Order of two Bloch levels at A in a hexagonal lattice with space group P3̄

A particle in the infinite continuum has H = −∇² + V, with

V = −C₁ + 0.6 C₂
C₁ = cos(x + z) + cos(y − z) + cos(x − y − z)
C₂ = cos(2x − y + z) + cos(x − 2y − z) + cos(x + y − z)

The coordinates are the phases bᵢ·r of the cell's reciprocal basis, so ∇² = ∂x² + ∂x∂y + ∂y² + 1.5∂z², with energies in units of ħ²b₁²/2m. Reciprocal vectors G = (h, j, l) have integer entries, and |G|² = h² + hj + j² + 1.5l².

At Bloch vector k = (0, 0, 1/2), sector A is even under (x, y, z) → (y, −x + y, −z). Sector B is odd under (y, −x + y, −z). Bound their lowest levels, E_A and E_B, and Δ = E_B − E_A.

Bounds are rounded outwards (lower ones down, upper ones up), and each term in a sum's upper bound is rounded up. Percentages, and bounds on Δ for this V, come from the printed numbers.

Term by term V ≥ −(1×3 + 0.6×3) = −4.8, and subdividing the cell proves V ≥ v = −4.21.

Sector A has symmetrized waves of kinetic energy 0.375, 1.375, 1.375, …, of which five are needed.

function | kinetic energy t | mean square
f₁ = cos(z/2) | 0.375 | 1/2
f₂ = cos(x + z/2) + cos(y − z/2) + cos(x − y − z/2) | 1.375 | 3/2
f₃ = cos(2x − y + z/2) + cos(x − 2y − z/2) + cos(x + y − z/2) | 3.375 | 3/2
f₄ = cos(x + 3z/2) + cos(y − 3z/2) + cos(x − y − 3z/2) | 4.375 | 3/2
f₅ = cos(2x − y + 3z/2) + cos(x − 2y − 3z/2) + cos(x + y − 3z/2) | 6.375 | 3/2

C₁f₁ = (1/2) f₂ + (1/2) f₄
C₂f₁ = (1/2) f₃ + (1/2) f₅
Vf₁ = −0.5 f₂ + 0.3 f₃ − 0.5 f₄ + 0.3 f₅

So f₁ has energy θ = 0.375, and squared couplings (after normalization) w₂ = 0.5²×3 = 0.75, w₃ = 0.3²×3 = 0.27, w₄ = 0.5²×3 = 0.75 and w₅ = 0.3²×3 = 0.27. Orthogonal to f₁, H ≥ t + v ≥ 1.375 − 4.21 = −2.835. By the Schur complement, any E below −2.835 with Σ w/(t + v − E) ≤ θ − E is a lower bound. At E = −3.09 the sum is 0.75/0.255 + 0.27/2.255 + 0.75/3.255 + 0.27/5.255 ≤ 2.942 + 0.120 + 0.231 + 0.052 = 3.345, and θ − E = 3.465, so E_A ≥ −3.09. Temple's inequality gives nothing from f₁, since −2.835, the bound on the sector's second level, doesn't exceed θ. V averages 0 in f₂, so f₁ + u f₂ has energy (0.375 − 3 u + 4.125 u²)/(1 + 3 u²), and u = 0.33 gives E_A ≤ −0.12.

Sector B starts at t = 0.375, 1.375, 1.375, …, of which five are needed.

function | t | mean square
g₁ = sin(z/2) | 0.375 | 1/2
g₂ = sin(x + z/2) − sin(y − z/2) − sin(x − y − z/2) | 1.375 | 3/2
g₃ = sin(2x − y + z/2) − sin(x − 2y − z/2) − sin(x + y − z/2) | 3.375 | 3/2
g₄ = sin(x + 3z/2) − sin(y − 3z/2) − sin(x − y − 3z/2) | 4.375 | 3/2
g₅ = sin(2x − y + 3z/2) − sin(x − 2y − 3z/2) − sin(x + y − 3z/2) | 6.375 | 3/2

C₁g₁ = −(1/2) g₂ + (1/2) g₄
C₂g₁ = −(1/2) g₃ + (1/2) g₅
Vg₁ = 0.5 g₂ − 0.3 g₃ − 0.5 g₄ + 0.3 g₅

Here θ = 0.375, and w₂ = 0.5²×3 = 0.75, w₃ = 0.3²×3 = 0.27, w₄ = 0.5²×3 = 0.75 and w₅ = 0.3²×3 = 0.27. E must stay below 1.375 − 4.21 = −2.835. At E = −3.09 the sum is 0.75/0.255 + 0.27/2.255 + 0.75/3.255 + 0.27/5.255 ≤ 2.942 + 0.120 + 0.231 + 0.052 = 3.345, and θ − E = 3.465, so E_B ≥ −3.09. Temple fails, as −2.835 ≤ θ. V averages 0 in g₂, so g₁ + u g₂ has energy (0.375 + 3 u + 4.125 u²)/(1 + 3 u²), and u = −0.33 gives E_B ≤ −0.12.

So far −2.97 ≤ Δ ≤ 2.97, which leaves the order open. Now let P project on a sector's n functions of least kinetic energy, listed above or not. Ritz's upper bound ignores the rest. Schur's lower bound keeps the couplings to them, but lowers V to −4.21 among them. Aronszajn's lowers W = V + 4.21 ≥ 0 to WP(PWP)⁻¹PW, and also bounds the second level, which Temple's inequality needs.

sector | n | Ritz (upper) | Schur | Aronszajn | Temple | (upper − best lower)/splitting | time
A | 1 | 0.38 | −3.09 | −2.89 | no bound | 2685% | 4 ms
A | 3 | −0.16 | −1.51 | −1.22 | no bound | 870% | 4 ms
A | 10 | −0.40 | −0.69 | −0.65 | −2.95 | 205% | 4 ms
A | 27 | −0.532 | −0.545 | −0.544 | −0.745 | 9.9% | 6 ms
A | 62 | −0.54045 | −0.54070 | −0.54069 | −0.54873 | 0.20% | 11 ms
A | 141 | −0.54065516 | −0.54065571 | −0.54065570 | −0.54069066 | 0.00044% | 32 ms
B | 1 | 0.38 | −3.09 | −2.89 | no bound | 2685% | 4 ms
B | 3 | −0.13 | −1.62 | −1.35 | no bound | 1002% | 4 ms
B | 10 | −0.57 | −0.75 | −0.73 | −0.95 | 131% | 4 ms
B | 27 | −0.6566 | −0.6645 | −0.6640 | −0.6984 | 6.1% | 6 ms
B | 62 | −0.66227 | −0.66247 | −0.66247 | −0.66421 | 0.16% | 12 ms
B | 141 | −0.66243694 | −0.66243747 | −0.66243746 | −0.66244612 | 0.00043% | 35 ms

Hence −0.12178230 ≤ Δ ≤ −0.12178124, and B is lower. Among all the levels at this k (uncertified), E_A is band 2 and E_B is band 1.

First-order perturbation theory gives Δ = 0, missing the splitting. Second order gives 0.375 − 0.75/1 − 0.27/3 − 0.75/4 − 0.27/6 ≈ −0.698 for A, which is provably too low, by about 129% of |Δ|. For B it gives 0.375 − 0.75/1 − 0.27/3 − 0.75/4 − 0.27/6 ≈ −0.698, which is provably too low, by about 29% of |Δ|.

By Hellmann–Feynman, ⟨C⟩ is a level's slope in that term's amplitude. Every term has mean 0 in f₁ and g₁. The means in the converged states are uncertified.

term | mean in state A | in state B
C₁ | 1.50 | 1.46
C₂ | −0.65 | −0.66

Removing any one term leaves a proved |Δ| ≤ 0.000001.